Rotating before bounding: a compass model in a field on a triangle with a tail

Each site has a spin ½ with Pauli matrices X, Y, Z, and a string is a product of these. Enclose the lowest eigenvalue E₀ of
  (a) H = −2X₁X₂ − 3Y₁Y₃ − 3Z₂Z₃ − X₃X₄ − 2Y₁ − 2Y₂ − Y₃ − Y₄
  (b) H = 3Z₁Z₂ − X₁X₃ − Y₂Y₃ + Z₃Z₄ − Y₁ − Y₂ − 2Y₃ − Y₄

Bounds, including intermediate ones, are rounded outwards (lower ones down, upper ones up). Percentages come from the rounded numbers as printed.

(a) A sum Σ aP of mutually anticommuting strings squares to Σ a², so it is at least −√(Σ a²). Splitting the terms into such groups,
  −2X₁X₂ − 3Z₂Z₃ − 3Y₁Y₃ ≥ −√(4 + 9 + 9) = −√22
  −X₃X₄ − Y₄ ≥ −√(1 + 1) = −√2
  −2Y₁ − 2Y₂ − Y₃ ≥ −5 (term by term)
and E₀ ≥ −5 − √2 − √22 ≥ −11.1047.

A unitary U = exp(iθG/2) keeps the spectrum but changes this bound, so G and θ can be chosen to improve it. A string P that anticommutes with G becomes U†PU = cP + i·sPG, where c = cos θ and s = sin θ. G = Y₁Z₂X₃ with c = 0.6, s = −0.8 sends
  −3Y₁Y₃ → −1.8Y₁Y₃ + 2.4Z₂Z₃, −3Z₂Z₃ → −1.8Z₂Z₃ − 2.4Y₁Y₃, −2Y₂ → −1.2Y₂ − 1.6Y₁X₂X₃, −Y₃ → −0.6Y₃ + 0.8Y₁Z₂Z₃
and gives H′ = −2X₁X₂ − 4.2Y₁Y₃ + 0.6Z₂Z₃ − X₃X₄ − 2Y₁ − 1.2Y₂ − 1.6Y₁X₂X₃ − 0.6Y₃ + 0.8Y₁Z₂Z₃ − Y₄.
G = Y₁Z₃X₄ with c = 0.96, s = 0.28 sends
  −2X₁X₂ → −1.92X₁X₂ + 0.56Z₁X₂Z₃X₄, −4.2Y₁Y₃ → −4.032Y₁Y₃ + 1.176X₃X₄, −X₃X₄ → −0.96X₃X₄ − 0.28Y₁Y₃, −1.6Y₁X₂X₃ → −1.536Y₁X₂X₃ − 0.448X₂Y₃X₄, −0.6Y₃ → −0.576Y₃ + 0.168Y₁X₃X₄, −Y₄ → −0.96Y₄ − 0.28Y₁Z₃Z₄
and gives H″ = −1.92X₁X₂ + 0.56Z₁X₂Z₃X₄ − 4.312Y₁Y₃ + 0.216X₃X₄ + 0.6Z₂Z₃ − 2Y₁ − 1.2Y₂ − 1.536Y₁X₂X₃ − 0.448X₂Y₃X₄ − 0.576Y₃ + 0.168Y₁X₃X₄ + 0.8Y₁Z₂Z₃ − 0.96Y₄ − 0.28Y₁Z₃Z₄.

Grouping again,
  −2Y₁ + 0.56Z₁X₂Z₃X₄ ≥ −2.077
  −1.92X₁X₂ − 1.536Y₁X₂X₃ − 4.312Y₁Y₃ − 0.28Y₁Z₃Z₄ ≥ −4.972
  −1.2Y₂ + 0.8Y₁Z₂Z₃ ≥ −1.443
  0.6Z₂Z₃ − 0.576Y₃ + 0.168Y₁X₃X₄ ≥ −0.849
  0.216X₃X₄ − 0.448X₂Y₃X₄ − 0.96Y₄ ≥ −1.082
so E₀ ≥ −10.423.

For an upper bound, use the original H and take these blocks side by side (unnormalized, with Z = 1 on ↑):
  −5i|↑↑↑⟩ + 3|↑↑↓⟩ + 4|↑↓↑⟩ + 6i|↑↓↓⟩ + 6|↓↑↑⟩ + 4i|↓↑↓⟩ + 3i|↓↓↑⟩ − 5|↓↓↓⟩ on sites 1, 2 and 3, with ⟨Y₁⟩ = 42/43, ⟨Y₂⟩ = ⟨Y₁Y₃⟩ = 38/43, ⟨X₃⟩ = 0, ⟨Y₃⟩ = 39/43, ⟨X₁X₂⟩ = 9/43, ⟨Z₂Z₃⟩ = 18/43
  |↑⟩ + i|↓⟩ on site 4, with ⟨X₄⟩ = 0, ⟨Y₄⟩ = 1
A term's mean is the product of its parts' means in the blocks. This gives ⟨H⟩ = −2·(9/43) − 3·(38/43) − 3·(18/43) − 2·(42/43) − 2·(38/43) − 39/43 − 1 = −428/43 ≤ −9.9534.

Hence −10.423 ≤ E₀ ≤ −9.9534, a gap of 4.7% of the trial energy's depth below the spectrum's mean (at 0). Numerically (uncertified) E₀ ≈ −10.0547, so the lower bound has 78% of the slack.

(b) Grouping the terms,
  3Z₁Z₂ − X₁X₃ − Y₂Y₃ ≥ −√(9 + 1 + 1) = −√11
  −2Y₃ + Z₃Z₄ ≥ −√(4 + 1) = −√5
  −Y₁ − Y₂ − Y₄ ≥ −3 (term by term)
and E₀ ≥ −3 − √5 − √11 ≥ −8.5527.

G = X₁Z₂ with c = 0.96, s = −0.28 sends
  3Z₁Z₂ → 2.88Z₁Z₂ + 0.84Y₁, −Y₂Y₃ → −0.96Y₂Y₃ − 0.28X₁X₂Y₃, −Y₁ → −0.96Y₁ + 0.28Z₁Z₂, −Y₂ → −0.96Y₂ − 0.28X₁X₂
and gives H′ = 3.16Z₁Z₂ − 0.12Y₁ − X₁X₃ − 0.96Y₂Y₃ − 0.28X₁X₂Y₃ + Z₃Z₄ − 0.96Y₂ − 0.28X₁X₂ − 2Y₃ − Y₄.
G = Z₁X₂ with c = 0.96, s = −0.28 sends
  3.16Z₁Z₂ → 3.0336Z₁Z₂ + 0.8848Y₂, −0.12Y₁ → −0.1152Y₁ − 0.0336X₁X₂, −X₁X₃ → −0.96X₁X₃ + 0.28Y₁X₂X₃, −0.96Y₂Y₃ → −0.9216Y₂Y₃ + 0.2688Z₁Z₂Y₃, −0.28X₁X₂Y₃ → −0.2688X₁X₂Y₃ + 0.0784Y₁Y₃, −0.96Y₂ → −0.9216Y₂ + 0.2688Z₁Z₂, −0.28X₁X₂ → −0.2688X₁X₂ + 0.0784Y₁
and gives H″ = 3.3024Z₁Z₂ − 0.0368Y₂ − 0.0368Y₁ − 0.3024X₁X₂ − 0.96X₁X₃ + 0.28Y₁X₂X₃ − 0.9216Y₂Y₃ + 0.2688Z₁Z₂Y₃ − 0.2688X₁X₂Y₃ + 0.0784Y₁Y₃ + Z₃Z₄ − 2Y₃ − Y₄.

Grouping again,
  −0.0368Y₁ − 0.2688X₁X₂Y₃ ≥ −0.272
  −0.3024X₁X₂ + 0.0784Y₁Y₃ ≥ −0.313
  3.3024Z₁Z₂ − 0.96X₁X₃ − 0.9216Y₂Y₃ ≥ −3.561
  −0.0368Y₂ + 0.2688Z₁Z₂Y₃ ≥ −0.272
  0.28Y₁X₂X₃ − 2Y₃ + Z₃Z₄ ≥ −2.254
  −Y₄ ≥ −1
so E₀ ≥ −7.672.

For an upper bound, use the original H and start from the state with Y₁ = Y₂ = Y₃ = Y₄ = 1. Apply U in turn for
  G = X₁Z₂, c₁ = 21/29, s₁ = 20/29
  G = X₃Z₄, c₂ = 24/25, s₂ = 7/25
  G = X₁Z₃, c₃ = 40/41, s₃ = 9/41
Only products of the fixed strings have nonzero means in the starting state, so ⟨Z₁Z₂⟩ = −s₁c₃ = −800/1189, ⟨X₁X₃⟩ = c₂s₃ = 216/1025, ⟨Y₂Y₃⟩ = c₁c₂c₃ = 4032/5945, ⟨Z₃Z₄⟩ = −s₂ = −7/25, ⟨Y₁⟩ = c₁c₃ = 840/1189, ⟨Y₂⟩ = c₁ = 21/29, ⟨Y₃⟩ = c₂c₃ = 192/205, ⟨Y₄⟩ = c₂ = 24/25. This gives ⟨H⟩ = 3·(−800/1189) − 216/1025 − 4032/5945 − 7/25 − 840/1189 − 21/29 − 2·(192/205) − 24/25 ≤ −7.4512.

Hence −7.672 ≤ E₀ ≤ −7.4512, a gap of 3.0% of the trial energy's depth below the spectrum's mean (at 0). Numerically E₀ ≈ −7.4679, so the lower bound has 92% of the slack.